Interstitial ordering on the stretched diamond lattice, with a hard core, V₂ and V₃

The infinite stretched diamond lattice has sites (0,0,0), (1,1,1), repeated with periods (2,2,0), (2,−2,0) and (2,0,2), with metric R² = x² + y² + 3z². Each site has an occupation n = 0 or 1, and H = Σ V nᵢnⱼ, counting each pair once, with couplings labelled by symmetry class. No two particles may form a pair of class 1. The particles model guest atoms in the octahedral holes of an anatase framework, ignoring any lower symmetry of the host.

class | R² | example | pairs per site
1 | 5 | (0,0,0) to (1,1,1) | 2
2 | 8 | (0,0,0) to (2,2,0) | 2
3 | 13 | (0,0,0) to (−3,1,1) | 4

Bound the least energy per site E₀ at each filling θ from 0 to close packing, for (V₂, V₃) = (3, 1) and (20, −3).

With spatial averages θ = ⟨n⟩ and P = ⟨nᵢnⱼ⟩, the energy per site is E = 2V₂P₂ + 4V₃P₃. An inequality that holds in every state of a small cluster can be averaged over all the cluster's symmetry images. That makes it a linear constraint on these moments in any configuration, periodic or not. Below, a, b, c, … are the values on a cluster's sites, in order, and brackets give the classes of their pairs. Coexisting domains of two structures attain the chord between their points (θ, E). Kanamori's method proves a chord to be E₀ by writing E minus the chord as a sum of nonnegative terms.

For (3, 1), E = 6P₂ + 4P₃. A search of periodic cells suggests these structures, with moments (θ, P₂, P₃):
I: the empty lattice; (0, 0, 0); E = 0
II: particles only where y ≡ 1 mod 4 (4-site cell); (1/4, 0, 0); E = 0
III: particles only where y ≡ 0 mod 3 (6-site cell); (1/3, 0, 1/6); E = 2/3
IV: particles only where x ≡ 1 mod 2 (2-site cell); (1/2, 1/2, 0); E = 3

Chord I–II is exact, as E = 6P₂ + 4P₃ ≥ 0.
On the tetrahedron a (0,0,0), b (2,2,0), c (3,−1,1), d (1,1,1) [ad, bd excluded; ab, cd in class 2; ac, bc in 3], the integer N = a+b+c+d has ⟨N⟩ = 4θ and ⟨N²⟩ = 4θ + 4P₂ + 4P₃, so (N−1)(N−2) ≥ 0 gives L₁ = 1 − 4θ + 2P₂ + 2P₃ ≥ 0.
Chord II–III is exact, as E − (8θ − 2) = 2L₁ + 2P₂ ≥ 0.
On the triangle a (0,0,0), b (2,2,0), c (1,1,1) [ac, bc excluded; ab in 2], (a+b+c−1)(a+b+c−2) ≥ 0 gives L₂ = 1 − 3θ + P₂ ≥ 0.
Chord III–IV is exact, as E − (14θ − 4) = 2L₁ + 2L₂ ≥ 0.
On (0,0,0), (1,1,1) [excluded], L₃ = ⟨(1−a)(1−b)⟩ = 1 − 2θ ≥ 0.
Also 1/2 − θ = (1/2)L₃, so IV is close-packed.

So at chemical potential μ the ground state has θ = 1/4 for 0 < μ < 8 and θ = 1/3 for 8 < μ < 14. A linear program at fixed θ also bounds E₀, starting from the range that the one-site moment leaves each term alone (Fréchet's inequalities). The table gives its bound at the θ of II, III and IV as larger clusters are admitted, and the worst gap there, relative to |E| = 3 of IV.

θ | 1/4 | 1/3 | 1/2 | gap
each term alone (Fréchet) | 0 | 0 | 0 | 100%
plus L on ≤ 2 sites | 0 | 0 | 0 | 100%
plus L on ≤ 3 sites | 0 | 0 | 3 | 22%
plus L on ≤ 4 sites | 0 | 2/3 | 3 | 0

For (20, −3), E = 40P₂ − 12P₃. The candidates are:
I: θ = 0, E = 0
III: θ = 1/3, E = −2
V: particles only at (2,−2,0), (0,0,0), (5,1,1), (3,3,1), (0,−2,2), (1,3,3), with periods (2,0,2), (6,0,−2), (0,8,0) (16-site cell); (3/8, 1/8, 5/32); E = 25/8
VI: particles only at (0,−2,−2), (1,3,−1), (1,7,−1), (−2,−2,0), (0,0,0), (−2,2,0), (1,−3,1), (3,3,1), (1,5,1), (−1,7,1), (3,7,1), (−2,0,2), (2,0,2), (0,2,2), (−1,−3,3), (−1,5,3), (3,5,3), (1,7,3), (0,0,4), (1,5,5), with periods (8,0,0), (4,0,4), (0,12,0) (48-site cell); (5/12, 1/4, 1/8); E = 17/2
IV: θ = 1/2, E = 20

On (0,0,0), (2,2,0), (3,−1,1) [ab in 2; ac, bc in 3], (a+b−c)(a+b−c−1) ≥ 0 gives L₄ = θ + P₂ − 2P₃ ≥ 0.
Chord I–III is exact, as E + 6θ = 6L₄ + 34P₂ ≥ 0.
On a (0,0,0), b (2,2,0), c (−1,−1,1), d (1,1,1), e (3,3,1), f (2,0,2), g (0,2,2), add these lines, whose means follow the arrows:
  c + e − (a + b + d) → −θ
  ab + fg − (cd + de) → 0, in class 2
  −(cf + cg + ef + eg) → −4P₃
Over 40 allowed states the least sum is −1, so L₅ = 1 − θ − 4P₃ ≥ 0.
Chord III–V is exact, as E − (123θ − 43) = 40L₂ + 3L₅ ≥ 0.
On (0,0,0), (−2,2,0), (1,1,1) [ac excluded; ab in 2; bc in 3], (a−b+c)(a−b+c−1) ≥ 0 gives L₆ = θ − P₂ − P₃ ≥ 0.
Chord V–VI is not proved: E − (129θ − 319/7) = (304/7)L₂ + (15/7)L₅ + (24/7)L₆ ≥ 0 falls 9/28 short.
Chord VI–IV is not proved: E − (138θ − 346/7) = (340/7)L₂ + (6/7)L₅ + (60/7)L₆ ≥ 0 falls 3/7 short, at moments (3/7, 2/7, 1/7) for which no structure was found.
So θ = 1/3 for −6 < μ < 123. This leaves out the structures next to an unproved chord. At θ = 1/2 the linear program's bound, with Fréchet's inequalities always kept, drops from 20 to 27/2 without L₂ and 37/2 without L₆. No other single L matters there.

The searches whose results were kept took 1 s.